Bottom of the lowest band, from local energies, in a tetragonal lattice with space group P4/mbm

A particle in the infinite continuum has H = −∇² + V, where

V = 0.1 C₁ − 0.05 C₂
C₁ = cos z
C₂ = sin 2x sin y cos z − sin x sin 2y cos z

The coordinates are the phases bᵢ·r of the cell's reciprocal basis, so ∇² = ∂x² + ∂y² + 0.25∂z², with energies in units of ħ²b₁²/2m. Reciprocal vectors G = (h, j, l) have integer entries, and |G|² = h² + j² + 0.25l². Bound the least energy E₀, which is measured from V's mean.

Bounds are rounded outwards (lower ones down, upper ones up). Percentages come from the printed numbers.

Term by term V ≥ −(0.1×1 + 0.05×2) = −0.2, and subdividing the cell proves V ≥ v = −0.177. To improve on E₀ ≥ −0.177, write H = (∇ + ∇S)†·(∇ + ∇S) + ε, with S real and periodic. Here ε = V + ∇²S − |∇S|² is the local energy of exp(−S). The first term is nonnegative and annihilates exp(−S), so min ε ≤ E₀ ≤ max ε (Barta).

Build S from C₁ and C₂. Each symmetrized wave C below has −∇²C = tC, so its coefficient in ∇Cᵢ·∇Cⱼ is that in CᵢCⱼ times (tᵢ + tⱼ − t)/2.

wave | t | size at most
C₁ | 0.25 | 1
C₂ | 5.25 | 2
C₃ = cos 2z | 1 | 1
C₄ = cos x cos y | 2 | 1
C₅ = cos x cos y cos 2z | 3 | 1
C₆ = cos 2x + cos 2y | 4 | 2
C₇ = sin 2x sin y − sin x sin 2y | 5 | 2
C₈ = cos 2x cos 2z + cos 2y cos 2z | 5 | 2
C₉ = sin 2x sin y cos 2z − sin x sin 2y cos 2z | 6 | 2
C₁₀ = cos 3x cos y + cos x cos 3y | 10 | 2
C₁₁ = cos 3x cos y cos 2z + cos x cos 3y cos 2z | 11 | 2
C₁₂ = cos 4x + cos 4y | 16 | 2
C₁₃ = cos 4x cos 2z + cos 4y cos 2z | 17 | 2
C₁₄ = cos 3x cos 3y | 18 | 1
C₁₅ = cos 3x cos 3y cos 2z | 19 | 1
C₁₆ = cos 4x cos 2y + cos 2x cos 4y | 20 | 2
C₁₇ = cos 4x cos 2y cos 2z + cos 2x cos 4y cos 2z | 21 | 2

C₁² = 1/2 + (1/2) C₃, so |∇C₁|² = 1/8 − (1/8) C₃
C₁C₂ = (1/2) C₇ + (1/2) C₉, so ∇C₁·∇C₂ = (1/8) C₇ − (1/8) C₉
C₂² = 1/4 + (1/4) C₃ − (1/4) C₄ − (1/4) C₅ − (1/8) C₆ − (1/8) C₈ + (1/4) C₁₀ + (1/4) C₁₁ − (1/8) C₁₂ − (1/8) C₁₃ − (1/4) C₁₄ − (1/4) C₁₅ + (1/8) C₁₆ + (1/8) C₁₇, so |∇C₂|² = 21/16 + (19/16) C₃ − (17/16) C₄ − (15/16) C₅ − (13/32) C₆ − (11/32) C₈ + (1/16) C₁₀ − (1/16) C₁₁ + (11/32) C₁₂ + (13/32) C₁₃ + (15/16) C₁₄ + (17/16) C₁₅ − (19/32) C₁₆ − (21/32) C₁₇

For S = s₁C₁ + s₂C₂, ε has mean −0.125 s₁² − 1.3125 s₂², and its terms include C₁ times 0.1 − 0.25 s₁ and C₂ times −0.05 − 5.25 s₂.

The coefficients 0.4 and −1/105 would make ∇²S cancel V. Tuned for a term-by-term estimate, S = 0.4 C₁ − 0.009 C₂ gives
ε = −0.0201063125 − 0.00275 C₂ + 0.0199038125 C₃ + 0.0000860625 C₄ + 0.0000759375 C₅ + 0.00003290625 C₆ + 0.0009 C₇ + 0.00002784375 C₈ − 0.0009 C₉ − 0.0000050625 C₁₀ + 0.0000050625 C₁₁ − 0.00002784375 C₁₂ − 0.00003290625 C₁₃ − 0.0000759375 C₁₄ − 0.0000860625 C₁₅ + 0.00004809375 C₁₆ + 0.00005315625 C₁₇.
The waves add up to at most 0.02980 in size, so E₀ ≥ −0.0500.

Tuned for the true minimum, S = 0.31 C₁ − 0.01 C₂ gives
ε = −0.01214375 + 0.0225 C₁ + 0.0025 C₂ + 0.01189375 C₃ + 0.00010625 C₄ + 0.00009375 C₅ + 0.000040625 C₆ + 0.000775 C₇ + 0.000034375 C₈ − 0.000775 C₉ − 0.00000625 C₁₀ + 0.00000625 C₁₁ − 0.000034375 C₁₂ − 0.000040625 C₁₃ − 0.00009375 C₁₄ − 0.00010625 C₁₅ + 0.000059375 C₁₆ + 0.000065625 C₁₇.
Subdivision proves −0.0298 ≤ ε ≤ 0.027 everywhere.

Since min ε is concave in S, it can be maximized numerically, and then proved by subdivision. The listed waves join S in order of their terms' sizes in the last ε above. The shortfall is measured from the upper end of −0.0189003 ≤ E₀ ≤ −0.0189002, which Ritz's method and a Schur complement give in 563 fully symmetric functions (the ground state is positive, so it has that symmetry).

waves in S | rounded coefficients of C₁, C₂ | E₀ ≥ | relative shortfall | time
C₁ and C₂ | 0.31, −0.010 | −0.0298 | 58% | 0.2 s
+ C₃, C₇ | 0.37, −0.009 | −0.0215 | 14% | 0.3 s
+ C₉, C₁₆, C₁₇ | 0.37, −0.009 | −0.0212 | 12% | 1.6 s
+ C₄, C₅, C₆, C₁₄, C₁₅ | 0.37, −0.009 | −0.0212 | 12% (no gain) | 0.6 s
+ C₈, C₁₀, C₁₁, C₁₂, C₁₃ | 0.37, −0.009 | −0.0211 | 12% | 0.6 s
+ 17 more from the previous row's ε | 0.39, −0.010 | −0.018975 | 0.40% | 1.2 s

The dual of the first row minimizes the energy over densities subject only to the uncertainty relation ⟨−∇²⟩ ≥ (1/64) ⟨C₁⟩²/⟨1/8 − (1/8) C₃⟩ and those for other mixtures of C₁ and C₂. These means are uncertified:

mean of | relaxed density | ground state
C₁ | −0.47 | −0.35
C₂ | 0.017 | 0.005
−∇² | 0.019 | 0.017

Second-order perturbation theory gives −0.1²×(1/2)/0.25 − 0.05²×(1/4)/5.25 ≈ −0.020119, which is provably too low, by about 6.4% of |E₀|.